Nucleation of superconductivity in a film in a reversing magnetic field

The linearized Ginzburg–Landau operator H = −∂²/∂x² + (−i∂/∂y − A(x))² acts in the continuum strip, with ∂ψ/∂x = 0 at x = 0 and ∂ψ/∂x = 0 at x = 3.5. The field B = A′ is 0.5 for 0 < x < 2, −1 for 2 < x < 2.5 and 0 for 2.5 < x < 3.5, and A(0) = 0. Enclose E, the bottom of the spectrum.

Bounds are rounded outwards (lower ones down, upper ones up), and the least values of G and the parabolas' minima are rounded down. Gaps come from the printed numbers.

Here A = ½x, −x + 3 and 0.5 in turn. For ψ = e^(iky)f(x), the potential for f is (A − k)², with lowest level E(k).

From above, take f = 1 on 0 < x < 3.5. It has ∫f′² = 0.
x | ∫f² | ∫Af² | ∫A²f²
0 to 2 | 2 | 1 | 2/3
2 to 2.5 | 1/2 | 3/8 | 7/24
2.5 to 3.5 | 1 | 1/2 | 1/4
The best k is ⟨A⟩ ≈ 0.5357, with energy 0 + 0.3452 − 0.2870, so E ≤ 0.059.

At k = 0.5, for any continuous F, expanding ∫(f′ + Ff)² ≥ 0 bounds E(k) by the least of G = F′ − F² + (A − 0.5)².
x | F | G | least
0 to 0.25 | −0.12x | 0.13 − 0.5x + 0.2356x² | 0.019
0.25 to 0.5 | −0.02 − 0.04x | 0.2096 − 0.5016x + 0.2484x² | 0.020
0.5 to 0.75 | −0.04 | 0.2484 − 0.5x + 0.25x² | 0.014
0.75 to 1 | −0.07 + 0.04x | 0.2851 − 0.4944x + 0.2484x² | 0.039
1 to 1.25 | −0.07 + 0.04x | 0.2851 − 0.4944x + 0.2484x² | 0.039
1.25 to 1.5 | −0.02 | 0.2496 − 0.5x + 0.25x² | 0.015
1.5 to 1.75 | 0.04 − 0.04x | 0.2084 − 0.4968x + 0.2484x² | 0.022
1.75 to 2 | 0.18 − 0.12x | 0.0976 − 0.4568x + 0.2356x² | 0.019
2 to 2.25 | 0.02 − 0.04x | 6.2096 − 4.9984x + 0.9984x² | 0.017
2.25 to 2.5 | −0.16 + 0.04x | 6.2644 − 4.9872x + 0.9984x² | 0.036
2.5 to 2.75 | −0.16 + 0.04x | 0.0144 + 0.0128x − 0.0016x² | 0.036
2.75 to 3 | −0.16 + 0.04x | 0.0144 + 0.0128x − 0.0016x² | 0.037
3 to 3.25 | −0.16 + 0.04x | 0.0144 + 0.0128x − 0.0016x² | 0.038
3.25 to 3.5 | −0.16 + 0.04x | 0.0144 + 0.0128x − 0.0016x² | 0.039
The boundary terms have the right sign, as F(0) = 0 ≥ 0 and F(3.5) = −0.02 ≤ 0, so E(0.5) ≥ 0.014, against an uncertified estimate of 0.058.

A ranges from 0 to 1, and beyond those k the potential only rises. In between, E(k) − k² is a minimum of functions linear in k, so it's concave and lies above its chords. Fine step potentials bound E(k) at each node:
k | E(k) ≥ | parabola below E back to the last node (rounded) | its minimum
0 | 0.320 | – | –
0.5 | 0.058 | k² − 1.0240k + 0.3200 | 0.058 at 0.5
0.6 | 0.059 | k² − 1.0900k + 0.3530 | 0.055 at 0.55
1 | 0.246 | k² − 1.1325k + 0.3785 | 0.059 at 0.6
The weakest stretch, 0.5 to 0.6, gives E ≥ 0.055.

Finite elements at k = 0.545 give E ≤ 0.056358. Adding nodes where the bound is weakest, with each E(k) bounded to five places:
nodes | weakest k | lower | gap/max abs(B) | seconds
2 | 0.54 | 0.031 | 0.025 | 0.07
4 | 0.55 | 0.05610 | 2.6e-4 | 0.1
5 | 0.54 | 0.056316 | 4.2e-5 | 0.1
With 5 nodes, the parabolas stay above the unrounded upper bound outside [0.5, 0.55], so any minimizing k lies there.

At k = 0.545, ⟨x⟩ ≈ 1.84, ⟨(A − k)²⟩ ≈ 0.0544 and E″ ≈ 1.8, and the regions hold 0.5329, 0.1487 and 0.3184 of the state (uncertified).